Rabi-coupled bosons on the square tube at filling 1/2

Each site of the infinite square tube (four legs, joined by a ring of rungs at every step) holds any number of bosons a and b, with n = n_a + n_b. A site has 2 leg bonds and 2 rung bonds.
H = −Σ_leg K_ij − ½ Σ_rung K_ij + Σ u_i, with K_ij = a_i†a_j + b_i†b_j + h.c. and u = 4n_a(n_a − 1) + 4n_b(n_b − 1) + 4n_a n_b − (3/2)(a†b + b†a).
Bound e, the lowest energy per site at mean density ⟨n⟩ = 1/2.

Bounds and percentage ranges are rounded outwards (lower ends down, upper ends up). Gaps and other percentages come from the printed numbers.

Anderson's bound writes H as a sum of overlapping cluster Hamiltonians h, each at least its lowest level. A chemical potential handles the density: replacing u by v = u + 2.4n shifts e by 1.2. Each h conserves N = Σ n, so small N can be diagonalized (levels at or near the minimum are rounded down, to certified floors). For the tail of large N, h is bounded by a sum of one-site floors, since ±K_ij ≤ n_i + n_j, and minimizing over the composition, with a†b + b†a ≤ n, gives u ≥ 3n² − (11/2)n.
A leg bond has h = −K₁₂ + (1/3)(v₁ + v₂). On |b, b⟩, |a, b⟩, |a, a⟩, |b², 0⟩, |ab, 0⟩, |a², 0⟩ (symmetrized) it is [1.6, −½√2, 0, −2, 0, 0; −½√2, 1.6, −½√2, 0, −2, 0; 0, −½√2, 1.6, 0, 0, −2; −2, 0, 0, 64/15, −½√2, 0; 0, −2, 0, −½√2, 44/15, −½√2; 0, 0, −2, 0, −½√2, 64/15]. For N = 0…3 the lowest levels are 0, −0.7001, −0.667, 0.304. For whole n the floor is n² − (61/30)n ≥ n − 31/15 on each end, so h ≥ N − 62/15, which is at least −0.1334 from N = 4 on.
A rung bond has 1/2 times the h of a leg bond.
So e ≥ −1.2 − 0.7001 − 0.3501 ≥ −2.251.

For the star of bonds around a site, let h be 0.54u + 1.61n at the centre, plus the mean of 0.3u + 0.98n − K over its 2 leg neighbours, plus the mean of 0.16u + 0.47n − 0.5K over its 2 rung neighbours. For N = 0…6 the lowest levels are 0, −0.327, −0.4476, −0.4485, −0.337, −0.086, 0.313, and none is below 0.846 from there to N = 9. For whole n the floor is 1.62n² − 2.86n ≥ 0.7n − 1.94 on the centre, 0.45n² − 0.835n ≥ 0.7n − 1.27 on each of 2 tips and 0.24n² − 0.455n ≥ 0.7n − 1.35 on each of 2 tips, so h ≥ 0.7N − 7.18, which is at least −0.18 from N = 10 on. The stars add up to H with u replaced by u + 3.06n, so e ≥ −1.53 − 0.4485 ≥ −1.979.

Trial states bound e from above. The best Gutzwiller product of one-site states that was found has probabilities P(0), P(1), … ≈ 0.539, 0.423, 0.037, 0.001, <0.001, … with |⟨a⟩| = 0.47 and |⟨b⟩| = 0.47. From its unrounded amplitudes, on-site energy −0.5283 and hopping −1.3185 give e ≤ −1.846. Products of clusters of 2 sites, holding 1/2 of the leg bonds, give −1.860. Matrix-product states of bond dimension 2, 4, 8 and 12 give −1.869, −1.884, −1.894 and −1.895.

In the table, a cluster's bonds first have equal weights within a class, each with its share of its ends. Then each u, n and bond gets its own weight. The chemical potential is optimized for every entry. Sectors up to the listed N are certified one by one, on symmetric states, which hold the lowest level by Perron–Frobenius. Gaps from the reweighted bounds to −1.895 are relative to T = 1.33, the size of the hopping energy in the matrix-product state.
clusters | sites | N ≤ | states in the largest sector | e ≥ (equal) | e ≥ (reweighted) | gap | seconds
bonds | 2, 2 | 18 | 670 | −2.251 | −2.251 | 27% | 2
pairs of adjacent bonds of one class | 3, 3 | 7 | 416 | −2.048 | −2.048 | 12% | 0.8
4-rings | 4, 4 | 8 | 1635 | −2.093 | −2.049 | 12% | 0.7
stars | 5 | 10 | 26978 | −1.980 | −1.979 | 6.3% | 11

Once averaged over the lattice's symmetries, a state has the same ⟨n⟩, ⟨u⟩ and ⟨K⟩ throughout each class, and reweighting exploits that. The optimum of the equally weighted stars has these uncertified averages:
part | averages | its best share of the class's u or K
α: 1 site of degree 4 | ⟨n⟩ = 0.51, ⟨u⟩ = −0.598 | 0.54
β: 2 sites of degree 1 | ⟨n⟩ = 0.50, ⟨u⟩ = −0.614 | 0.30
γ: 2 sites of degree 1 | ⟨n⟩ = 0.45, ⟨u⟩ = −0.556 | 0.16
2 leg bonds α–β | ⟨K⟩ = 0.95 | 1.00
2 rung bonds α–γ | ⟨K⟩ = 0.87 | 1.00
After reweighting, ⟨u⟩ = −0.596 on sites, ⟨K⟩ = 0.94 on leg bonds and ⟨K⟩ = 0.89 on rung bonds. Leaving the weights of n or of u unoptimized gives −1.980 or −1.979. With all weights free, also making equivalent sites agree on every P(n) up to n = 4 adds nothing visible. At the reweighted optimum (−1.979) the 5-site cluster has N = 2 and 3 with weights 0.50 and 0.50, and P(n) ≈ 0.527, 0.446, 0.027, <0.001, … on a site of degree 4, against 0.533, 0.435, 0.032, <0.001, … in the matrix-product state. Thus −1.979 ≤ e ≤ −1.895, and the Gutzwiller bound is too high by 3.6% to 10% of T.

With the hopping scaled by s, using reweighted pairs of adjacent bonds of one class:
s | e ≥ | Gutzwiller e ≤
1/4 | −1.038 | −0.963
1/2 | −1.358 | −1.226
3/4 | −1.697 | −1.525
5/4 | −2.405 | −2.182
3/2 | −2.767 | −2.526
2 | −3.499 | −3.231
As e is concave in s, the true hopping energy at s = 1 is at least (−3.499 + 1.895)/1 = −1.604 and at most (−1.895 + 1.038)/0.75 < −1.142.